Sums of squares for a spin-½ chain with XZ, ZX and X terms

Each site n ∈ ℤ has a spin ½, with Pauli matrices Xₙ, Yₙ, Zₙ, and

H = Σₙ [XₙZₙ₊₁ + ZₙXₙ₊₁ + 0.5 Xₙ].

Bound the ground-state energy per site, e, by writing H as a constant plus squares.

Bounds are rounded outwards (lower ones down, upper ones up), but values after ≈ are rounded to the nearest. Gaps come from the printed numbers.

Term by term, e ≥ −2.5. Anticommuting terms do better, with a term shared among its translates where that helps: (X₁Z₂ + 0.5X₂)² = 1.25 and (0.5Z₁X₂ + 0.5Z₂X₃)² = 0.5, so e ≥ −√1.25 − √0.5 ≥ −1.826.

A square A†A has a nonnegative mean, and a Pauli string's lies in [−1, 1]. Write ≃ for equality once summed over translates.
A = 12 + 4X₂ + 6X₁Z₂ + 6Z₂X₃ − 3X₂X₄ has A†A = 241 + 96X₂ − 24X₄ + 144X₁Z₂ + 144Z₂X₃ + 72X₁X₃ − 72X₂X₄ ≃ 241 + 72X₁ + 144X₁Z₂ + 144Z₁X₂.
The summand of H is then ≃ (1/144) A†A − 241/144, so e ≥ −241/144 ≈ −1.6736.

A better choice:
B = 6 + 2X₂ − Z₂ + 3Z₁X₂ + 3Z₂X₃ has B†B = 59 + 12Z₁ + 24X₂ − 12Z₂ − 6X₃ + 36Z₁X₂ + 36Z₂X₃ ≃ 59 + 18X₁ + 72Z₁X₂.
C = 6 + 2X₂ − Z₂ + 3X₁Z₂ + 3X₂Z₃ has C†C = 59 − 6X₁ + 24X₂ − 12Z₂ + 12Z₃ + 36X₁Z₂ + 36X₂Z₃ ≃ 59 + 18X₁ + 72X₁Z₂.
The summand of H is then ≃ (1/72) B†B + (1/72) C†C − 59/36, so e ≥ −59/36 ≈ −1.6389.

Matrix-product states of bond dimension χ give e ≤ −1.5483 (χ = 2), −1.55111 (χ = 4) and −1.55112 (χ = 8 to 32). From its unrounded means, the best has ⟨B†B⟩ = 3.16 and ⟨C†C⟩ = 3.16. With their weights these contribute 0.0439 + 0.0439 = 0.0878, which up to rounding is its excess over −59/36. The best product state found has −1.36791, which puts the correlation energy at about 0.18321. Gaps to −1.55112 below are fractions of that.

A semidefinite program finds the best squares built from all strings, of limited length, in a window of sites, with leftover terms of H bounded by their size:

most factors | most sites spanned | window | strings | e ≥ | gap | time
1 | 1 | 4 | 13 | −2.048 | 271% | 0.02 s
1 | 1 | 12 | 37 | −2.047 | 271% | 0.03 s
2 | 2 | 4 | 40 | −1.585 | 18% | 0.04 s
2 | 2 | 10 | 112 | −1.5531 | 1.1% | 0.5 s
2 | 3 | 6 | 100 | −1.5562 | 2.8% | 0.3 s
3 | 3 | 4 | 112 | −1.585 | 18% | 0.2 s
3 | 3 | 6 | 208 | −1.5558 | 2.6% | 2 s
2 | 3 | 10 | 184 | −1.55182 | 0.38% | 3 s

So −1.55182 ≤ e ≤ −1.55112. The lower bound comes from the row (2, 3, 10), by a separate certificate that is not printed. The row (2, 2, 10) falls from −1.5531 to −1.564 when the squares may not use Yₙ anywhere, −1.5583 without ZₙZₙ₊₁, −1.5571 without Zₙ, −1.5568 without XₙXₙ₊₁, −1.5550 without Xₙ, −1.5535 without the identity, −1.5534 without XₙZₙ₊₁ and −1.5534 without ZₙXₙ₊₁. Other strings, which it uses no more than these, were not tested.

uncertified mean | best row's optimum | trial state
XₙZₙ₊₁ | −0.616 | −0.615
ZₙXₙ₊₁ | −0.616 | −0.615
Xₙ | −0.639 | −0.643